Weighted clusters for the spin-1/2 Heisenberg model in a field on a five-coordinated trigonal net, J = (1, 1, 1), h = 1.5

Spins 1/2 sit on an infinite five-coordinated trigonal net. Its 3D cell has six sites (A1 to A6), and A4(1,1,0) is A4 shifted by (1,1,0) cells. Each cell's 15 bonds form three symmetry classes:
class 1, J₁ = 1: A1–A4, A1–A4(1,1,0), A2–A3, A2–A3(1,0,0), A5–A6, A5–A6(0,1,0) (making chains)
class 2, J₂ = 1: A1–A3(1,0,0), A1–A5(1,0,1), A2–A4, A2–A6, A3–A5, A4–A6(0,0,1) (making chains)
class 3, J₃ = 1: A1–A2, A3–A6, A4–A5(0,−1,1) (making dimers)
H = Σ J Sᵢ·Sⱼ − h Σ Sᶻᵢ counts each bond once, with h = 1.5 and ħ = 1. Bound the ground-state energy per site, e.

Bounds are rounded outwards (lower ones down, upper ones up). Unless stated otherwise, gaps and percentages come from the printed numbers.

Let c₁, c₂, c₃ be the means of ⟨S·S⟩ over each class and m that of ⟨Sᶻ⟩ over the sites. Then e = c₁ + c₂ + 0.5 c₃ − 1.5 m. Let each bond take the field 0.3 |J| from each end. One bond splits by its total Sᶻ, with levels −0.75, 0.25, −0.05, 0.55. Term by term, e ≥ −(5/2) × 0.75 = −1.8750.

Any state bounds e from above. These repeat a unit along the given cell vectors, perhaps with commuting or disjoint gates on top, so that interval arithmetic can evaluate them on the infinite lattice.
optimized unit | repeated by | e ≤
twelve unentangled spins | (1,0,0) (0,1,0) (0,0,2) | −0.5156
twelve spins with 30 commuting gates exp(−iθSᶻSᶻ), one a bond, in local axes | (1,0,0) (0,1,0) (0,0,2) | −0.6325
one 16-site and one 8-site cluster | (1,2,0) (1,1,−2) (1,0,0) | −0.6082
one 16-site and one 8-site cluster joined by six 4-site gates | (1,2,0) (1,1,−2) (1,0,0) | −0.6546

For Anderson's cluster bound, spread one cell's total couplings, 6 for c₁, 6 for c₂, 3 for c₃ and −9 for m, over the matching terms in a cluster, to make an operator W. Averaged over its symmetry copies, ⟨W⟩ = 6e in the ground state, so e ≥ λ/6 for its lowest eigenvalue λ. The weights can be tuned, and other terms added with weights that cancel over equivalent places, since neither changes that average. These are six of 50 clusters tried with tuned weights, each the best trade-off of bound and simplicity in its size range, except V, picked as a weaker contrast:
I, A1 with four of its five neighbours: A1, A2, A3(1,0,0), A4, A5(1,0,1)
II, A1 with its five neighbours and one further site: A1, A2, A3(1,0,0), A5(1,0,1), A4(1,1,0), A4, A6(1,1,1)
III, A1 with its five neighbours and three further sites: A1, A2, A3(1,0,0), A5(1,0,1), A4(1,1,0), A4, A6(1,1,1), A2(1,1,0), A1(1,1,0)
IV, A1 with its five neighbours and six further sites: A1, A2, A3(1,0,0), A5(1,0,1), A4(1,1,0), A4, A6(1,0,1), A3(1,0,1), A6(1,1,1), A6(0,0,1), A5(0,−1,1), A1(−1,−1,0)
V, a class-3 bond with its six neighbours and four further sites: A1, A2, A4, A3(1,0,0), A6, A5(1,0,1), A3, A4(1,1,0), A5(1,0,0), A6(0,0,1), A6(1,0,0), A5(0,−1,1)
VI, a class-3 bond with its six neighbours and six further sites: A1, A2, A4, A3(1,0,0), A6, A5(1,0,1), A3, A4(1,1,0), A5(1,0,0), A6(0,0,1), A6(1,0,0), A5(0,−1,1), A2(1,0,0), A1(−1,−1,0)

The table has certified lower bounds on e, with the number of free weights in brackets. The gap is from a row's best bound to the best trial state's energy, relative to that energy's magnitude, 0.6546.
cluster | sites | bonds by class | equal weights | tuned weights | added pair terms | added three-site terms | gap | seconds
I | 5 | 2+3+1 | −0.9737 | −0.8259 (7) | −0.8250 (13) | −0.8234 (21) | 26% | 0.2
II | 7 | 4+4+2 | −0.8451 | −0.7498 (13) | −0.7421 (29) | −0.7352 (53) | 12% | 1
III | 9 | 5+5+3 | −0.8709 | −0.7337 (18) | −0.7266 (52) | −0.7179 (140) | 9.7% | 10
IV | 12 | 7+7+4 | −0.8439 | −0.7201 (26) | −0.7092 (96) | not run | 8.3% | 18
V | 12 | 6+6+5 | −0.9406 | −0.7369 (11) | −0.7327 (31) | −0.7179 (71) | 9.7% | 34
VI | 14 | 8+8+5 | −0.8321 | −0.7146 (14) | −0.7044 (44) | not run | 7.6% | 46
On VI, tuned weights close 66% of the gap from −0.8321 and added pair terms 5.7%.

Number the sites of VI from 1 to 14. Each row's terms share its weight evenly.
for | terms | equal weight | mean in a ground state of that W | tuned weight
c₁ | 1–3, 2–4 | 1.5 | −0.368 | 3.12
c₁ | 1–8, 2–7 | 1.5 | −0.334 | 1.01
c₁ | 3–14, 4–13 | 1.5 | 0.002 | 1.43
c₁ | 9–11, 10–12 | 1.5 | −0.483 | 0.44
c₂ | 1–4, 2–3 | 1.5 | −0.368 | 3.11
c₂ | 1–6, 2–5 | 1.5 | −0.334 | 1.02
c₂ | 3–10, 4–9 | 1.5 | 0.002 | 1.43
c₂ | 11–13, 12–14 | 1.5 | −0.483 | 0.44
c₃ | 1–2 | 0.6 | 0.156 | 1.66
c₃ | 3–12, 4–11 | 1.2 | 0.075 | 1.03
c₃ | 5–7, 6–8 | 1.2 | 0.250 | 0.31
m | 1, 2 | −9/7 | −0.196 | −3.29
m | 3, 4 | −9/7 | 0.317 | −3.46
m | 5, 6 | −9/7 | 0.438 | −0.3
m | 7, 8 | −9/7 | 0.438 | −0.29
m | 9, 10 | −9/7 | 0.289 | −0.62
m | 11, 12 | −9/7 | −0.075 | −0.41
m | 13, 14 | −9/7 | 0.289 | −0.63
Equal weights let m be −0.196 on site 1 but 0.438 on the equivalent site 5. Tuning gives these two terms the weights −1.6 and −0.15, and both means become 0.127 in a mixture of the tuned W's lowest states. For total Sᶻ = −1, 0, 1, 2, 3, W's lowest levels are −4.0805, −4.2130, −4.2886, −4.2877, −4.2848, and no other sector goes below the least of them. With these rounded weights, interval Cholesky factorization proves W ≥ −4.2887, so e ≥ −0.7148. The table's −0.7146 comes from a separate certificate, with the weights tuned to seven decimals.

That optimum still tells apart operators that the lattice makes equivalent. Added terms equalize the sets (a), (b) and (c) in turn, each the best of up to four tried, using eight of the 30 further free weights.
set | added terms | mean just before its turn | weight
(a) | SˣSˣ + SʸSʸ on 1–2 | 0.055 | −0.709
(a) | SˣSˣ + SʸSʸ on 3–12, 4–11 | 0.068 | −0.116
(a) | SˣSˣ + SʸSʸ on 5–7, 6–8 | 0.106 | 0.825
(b) | SˣSˣ + SʸSʸ on 1–4, 2–3 | −0.210 | −0.66
(b) | SˣSˣ + SʸSʸ on 1–6, 2–5 | −0.204 | 0.948
(b) | SˣSˣ + SʸSʸ on 3–10, 4–9 | −0.210 | 0.131
(b) | SˣSˣ + SʸSʸ on 11–13, 12–14 | −0.231 | −0.419
(c) | Sᶻ₁Sᶻ₃, Sᶻ₂Sᶻ₄ | −0.067 | 0.657
(c) | Sᶻ₁Sᶻ₈, Sᶻ₂Sᶻ₇ | −0.076 | −0.951
(c) | Sᶻ₄Sᶻ₁₃, Sᶻ₃Sᶻ₁₄ | −0.067 | −0.105
(c) | Sᶻ₉Sᶻ₁₁, Sᶻ₁₀Sᶻ₁₂ | −0.061 | 0.399
The 18 earlier weights are now 2.81, 1.401, 1.517, 0.272, 3.464, 0.453, 1.4, 0.683, 2.216, 0.888, −0.104, −3.404, −3.441, −0.212, −0.211, −0.647, −0.436, −0.649. With this rounding, W ≥ −4.2608, so e ≥ −0.7102, a gain of 0.0046. With unrounded weights, the three steps bring 40%, 39% and 21% of the gain. The table's −0.7044 comes from a separate certificate, with all 44 free weights tuned to seven decimals.

The best lower bound is the table's entry for VI with added pair terms, whose certificate isn't printed. So −0.7044 ≤ e ≤ −0.6546, which is 0.1390 to 0.1888 below the unentangled state's −0.5156.
uncertified mean | optimum of cluster VI | best trial state | difference × coefficient in e
c₁ | −0.2743 | −0.2752 | −0.0009
c₂ | −0.2744 | −0.2759 | −0.0015
c₃ | 0.0749 | 0.1993 | 0.0622
m | 0.1287 | 0.1355 | −0.0102
The last column adds up to 0.0496, which differs from cluster VI's gap of 0.0498 owing to rounding.

Retuning cluster IV, without added terms, at other values of h gives these bounds, beside its uncertified means:
h | e ≥ | c₁ | c₂ | c₃ | m
0 | −0.6196 | −0.35 | −0.34 | 0.15 | 0.00
0.5 | −0.6312 | −0.34 | −0.33 | 0.13 | 0.04
1 | −0.6644 | −0.32 | −0.31 | 0.10 | 0.09
2 | −0.7977 | −0.24 | −0.24 | 0.08 | 0.18
2.5 | −0.9008 | −0.17 | −0.18 | 0.08 | 0.24
3.5 | −1.1869 | −0.04 | −0.04 | 0.14 | 0.34
Used as a trial state at another h, the original ground state has energy e + (−m)(h − 1.5), which can't be below that row's bound. Since e ≤ −0.6546, h = 2.5 gives m ≤ (−0.9008 + 0.6546)/(−1) ≤ 0.247 and h = 0.5 gives m ≥ (−0.6312 + 0.6546)/1 ≥ 0.023.